Free energy of the spin-½ anisotropic XY ferromagnet in a field on the cubic net of linked octahedra at T = 5

The infinite cubic net of linked octahedra has sites A to F in each cell (x,y,z). The bonds are A–B, A–C, A–D, A–E, A–F(0,0,−1), B–C, B–D, B–E(0,−1,0), B–F, C–D(−1,0,0), C–E, C–F, D–E, D–F, E–F and their translates, where a bare letter means cell 0. Each site has Pauli matrices X, Y, Z, and H is the sum of −2 XᵢXⱼ − YᵢYⱼ over bonds and −Zᵢ over sites. Bound f = −T ln tr e^(−H/T) per site.

Bounds are rounded outwards (lower ones down, upper ones up). Gaps and their scale Δ come from the printed numbers, and Δ is rounded up.

Cover the lattice with copies of a tile of N sites. The product of their Gibbs states gives Nf ≤ −T ln tr e^(−H_tile/T) + ⟨cut bonds⟩ (Gibbs–Bogoliubov).

The tile 1 = A, 2 = B, 3 = C, 4 = D, 5 = E, 6 = F has the trace e^(5.00) + e^(4.99) + e^(2.98) + e^(2.86) + 3e^(1.81) + … ≈ 427.6, and the cut bonds average zero, so f ≤ −5.0484.

Now order the sites by z, then y, then x, then letter. Give each a shield, a few earlier sites, and let h be its bonds to earlier sites plus its field. By strong subadditivity, f is at least the mean over sites of ⟨h⟩ − T[S(site and shield) − S(shield)]. Each term alone is at least −T ln λmax(R), where R is e^(−h/T) traced over the site.
A has the earlier neighbour F(0,0,−1), and R has eigenvalues 2.236, 2.258. Its shield then grows by D(−1,0,0), E(0,−1,0), F(0,1,−1).
B has the earlier neighbours A, E(0,−1,0), and R has eigenvalues 2.040, 2.211, 2.729, 2.900. Its shield then grows by D(−1,0,0), E(1,−1,0).
C has the earlier neighbours B, A, D(−1,0,0), and R has eigenvalues 2.236 (×2), 2.258 (×2), 2.472, 2.525, 3.848, 3.857. Its shield then grows by F(0,1,−1).
D has the earlier neighbours B, A, and R has eigenvalues 2.040, 2.211, 2.729, 2.900. Its shield then grows by C, E(1,−1,0).
E has the earlier neighbours D, C, A, and R has eigenvalues 2.236 (×2), 2.258 (×2), 2.472, 2.525, 3.848, 3.857. Its shield then grows by B.
F has the earlier neighbours E, D, C, B, and R spans 2.040 to 5.515.
So −(5/6) ln(2.258 × 2.900 × 3.857 × 2.900 × 3.857 × 5.515) gives f ≥ −6.13. The Markov entropy decomposition instead minimizes that mean over density matrices that agree wherever their images under H's symmetries overlap, with shields grown to k sites. Its gap to the best tiling's f ≤ −5.0484 is given relative to Δ = 1.94, the most that the best lower bound lets f lie below −T ln 2.
k | unknown averages | f ≥ | gap/Δ | time
1 | 86 | −5.5996 | 28% | 0.6 s
2 | 96 | −5.5438 | 26% | 0.4 s
3 | 140 | −5.4769 | 22% | 0.7 s
4 | 808 | −5.4037 | 18% | 7 s

These are some uncertified averages in the density matrices that attain those bounds, with a dash where none of them holds the sites.
average | k = 1 | k = 2 | k = 4
⟨XX⟩ on A, B | 0.734 | 0.749 | 0.777
⟨YY⟩ on A, B | 0.151 | 0.144 | 0.133
⟨XX⟩ on A, F(0,0,−1) | 0.699 | 0.683 | 0.670
⟨YY⟩ on A, F(0,0,−1) | 0.145 | 0.111 | 0.108
⟨Z⟩ on A | 0.105 | 0.104 | 0.104
⟨XX⟩ on A, D(−1,0,0) | 0.815 | 0.686 | 0.642
⟨XX⟩ on F(0,0,−1), D(−1,0,0) | – | 0.963 | 0.714
⟨XX⟩ on D, C | 0.886 | 0.894 | 0.749

With translations as the only lattice symmetry, k = 3 gives −5.4973. For comparison, the high-temperature series −T ln 2 − (27/4)T⁻¹ − 12T⁻² − (473/24)T⁻³ is no bound. It is set beside the bounds on f here.
T | k = 3 ≥ | tiles ≤ | series
20 | −14.241 | −14.171 | −14.233
10 | −7.793 | −7.623 | −7.746
5 | −5.477 | −5.048 | −5.453
5/2 | −5.175 | −4.462 | −7.614
5/4 | −5.184 | −4.307 | −24.037